Delsarte–Yudin and Cohn–Woo three-point bounds for 19 particles on the sphere S⁴ with the Gaussian core exp(−2r²)

N = 19 classical particles lie on the unit sphere in ℝ⁵, and r is the chord between two. The energy E sums exp(−2r²) over all 171 pairs, and E₀ is its minimum.

Bounds are rounded outwards (lower ones down, upper ones up). The percentages that pairs and triples leave or close come from the printed bounds, and shares of the slack are rounded so that they add up.

With t = x·y = 1 − r²/2, a pair has f(t) = exp(4t − 4). The zonal polynomials of S⁴ are P₁ = t, P₂ = (5t² − 1)/4, P₃ = (7t³ − 3t)/4, P₄ = (21t⁴ − 14t² + 1)/8, … By the addition theorem, each structure factor S_k = 1 + (2/19) Σ_pairs P_k(t) is a sum of squares. For h = Σ c_k P_k,
E = 180.5 c₀ − 9.5 h(1) + Σ_pairs (f − h) + 9.5 Σ_(k≥1) c_k S_k,
so E₀ ≥ 180.5 c₀ − 9.5 h(1) if h ≤ f and c₁, c₂, … ≥ 0.

Where should h touch f? The uniform moments are ⟨t^j⟩ = 0, 1/5, 0, 3/35, … If S₁ to S_m vanished, a particle's 18 partners would have Σ t^j = 19⟨t^j⟩ − 1 = −1, 14/5, −1, 22/35, … up to j = m. Rule m, the Gauss or Radau quadrature for these sums, puts w partners at each root t of a polynomial. As f's derivatives are nonnegative, its Hermite interpolant there is an h ≤ f. Each has c_k ≥ 0, and proves E₀ ≥ 9.5 Σ w f. The last column is the rule's own 1 + Σ w P_(m+1)(t), which no real configuration can make negative. All entries are calculated from the unrounded t and w.
m | polynomial | t (w) | f(t) | lower bound | S_(m+1)
1 | 18t + 1 | −1/18 (18) | 0.01467 | 2.50 | −3.4
2 | (t + 1)(85t − 9) | −1 (2.63), 0.106 (15.37) | 0.0003355, 0.02797 | 4.09 | −2.8
3 | 65t² + 20t − 9 | −0.557 (6.8), 0.249 (11.2) | 0.001977, 0.04955 | 5.398 | 0.18
At m = 4 the rule needs w = −0.24 at t = −1. Rule 3 has S₅ = 2.7, S₆ = 1.5, S₇ = −0.21, S₈ = 0.91, S₉ = 1.3. Imposing S_k ≥ 0 up to k = 16 gives 5.426.

For an explicit h of degree 3, round the nodes to −0.55, −0.55, 0.25, 0.25 (doubled where h is tangent). Calculated unrounded and shown to 5 decimals, f's divided differences are
order 0: 0.00203, 0.00203, 0.04979, 0.04979
order 1: 0.00812, 0.0597, 0.19915
order 2: 0.06447, 0.17431
order 3: 0.1373
h = 0.00203 + 0.00812(t + 0.55) + 0.06447(t + 0.55)² + 0.1373(t + 0.55)²(t − 0.25)
= 0.01561 + 0.08282t + 0.18118t² + 0.1373t³
= 0.05185 + 0.14166 P₁ + 0.14494 P₂ + 0.07846 P₃.
Here f − h = (t + 0.55)²(t − 0.25)² f⁽⁴⁾(ξ)/24 ≥ 0, h(1) = 0.41691 and E₀ ≥ 5.39.

Could real particles follow rule 3? Call its shells A, B. The polynomials ℓ_a = Σ ℓ_ak P_k that are 1 on shell a and 0 on the others are 0.309 − 1.2418 P₁, 0.691 + 1.2418 P₁. Sums of their products would be uniform averages, so a pair in shell c, at t, would carry 19 Σ ℓ_ak ℓ_bk P_k(t)/n_k − ℓ_a(1)δ_bc − ℓ_b(1)δ_ac triangles with the other sides a and b, where n_k = 1, 5 counts harmonics. The table uses the unrounded t and ℓ.
ab on c | Gram determinant | count
AA on A | −0.274 | 0.418
AB on A | 0.473 | 5.385
BB on A | 0.498 | 5.812
AA on B | 0.473 | 3.272
AB on B | 0.498 | 3.531
BB on B | 0.845 | 6.665
The count is positive, although a negative determinant forbids the triangle, for AA on A. About one particle, each of its B partners would see others at azimuthal cosines −0.659 (×3.531), 0.199 (×6.665), so (from the unrounded values) their structure factors on S³ would start 0, 0, 0.08, 0.89, 2.78, 0.62, −0.14, first negative at k = 7.

For three distinct particles x, y, z let u = x·y, v = x·z, p = y·z − uv and q = (1 − u²)(1 − v²). The zonal polynomials of the azimuths about x become Q₀ = 1, Q₁ = p, Q₂ = (4p² − q)/3, Q₃ = 2p³ − pq, Q₄ = (16p⁴ − 12p²q + q²)/5, Q₅ = (16p⁵ − 16p³q + 3pq²)/3, … Averaged over triples, M_k[i, j] = 17⟨u^i v^j Q_k⟩ + ⟨u^(i+j) (1 − u²)^k⟩ is positive semidefinite, by the same addition theorem, and the Gram determinant requires q ≥ p². A semidefinite program adds this up to total degree D, and interval arithmetic verifies its bound.
D | moments | nearest shells t (w) with w > 0.06, uncertified | lower bound | seconds
6 | 22 | −0.6 (4.5), −0.42 (2.6), 0.25 (11) | no gain | 0.3
8 | 40 | −0.6 (4.5), −0.42 (2.6), 0.25 (11) | no gain | 0.4
10 | 66 | −0.69 (1.3), −0.51 (5.5), 0.05 (0.9), 0.26 (10.3) | 5.447 | 0.5
12 | 101 | −0.69 (1.1), −0.54 (5.3), −0.25 (0.7), 0.12 (0.9), 0.27 (10) | 5.452 | 1.3
14 | 146 | −0.64 (2.4), −0.5 (4.2), −0.16 (0.7), 0.26 (10.7) | 5.455 | 3.8
16 | 203 | −0.65 (2.2), −0.51 (4.1), −0.22 (0.9), 0.26 (10.7) | 5.458 | 10
At D = 14 and 16 the partners aren't all resolved into sharp shells. Each t is a group's mean, and the rms spread about the means is 0.03 and 0.03.

The best of 1000 numerical descents has, numerically, 5 kinds of site (6 + 4 + 4 + 4 + 1), with t from −0.697 to 0.338. Its verified energy gives 5.458 ≤ E₀ ≤ 5.561. Pairs alone leave 2.4% of the upper bound. Triples close 0% of that at D = 6, 0% at D = 8, 15.6% at D = 10, 19.3% at D = 12, 21.5% at D = 14 and 23.7% at D = 16, leaving 1.9%.

At D = 10 the gain over pairs (uncertified) falls to under 1% without q ≥ p², 84% without M₀, 15% without M₁ and under 1% without M₂. It stays above 95% without any one of M₃, M₄ and M₅. At D = 16, S₁ to S₇ are 0, 0.00010, 0.0074, 0.30, 2.5, 1.4, 0.098 in the relaxed optimum (where 0 means under 10⁻⁴) and 9.7×10⁻⁵, 0.0093, 0.072, 0.31, 2.3, 1.5, 0.18 in the trial. On the trial, the certificate's slack comes from penalized triangles (44%), M₂ (33%), M₁ (12%) and smaller terms (11%).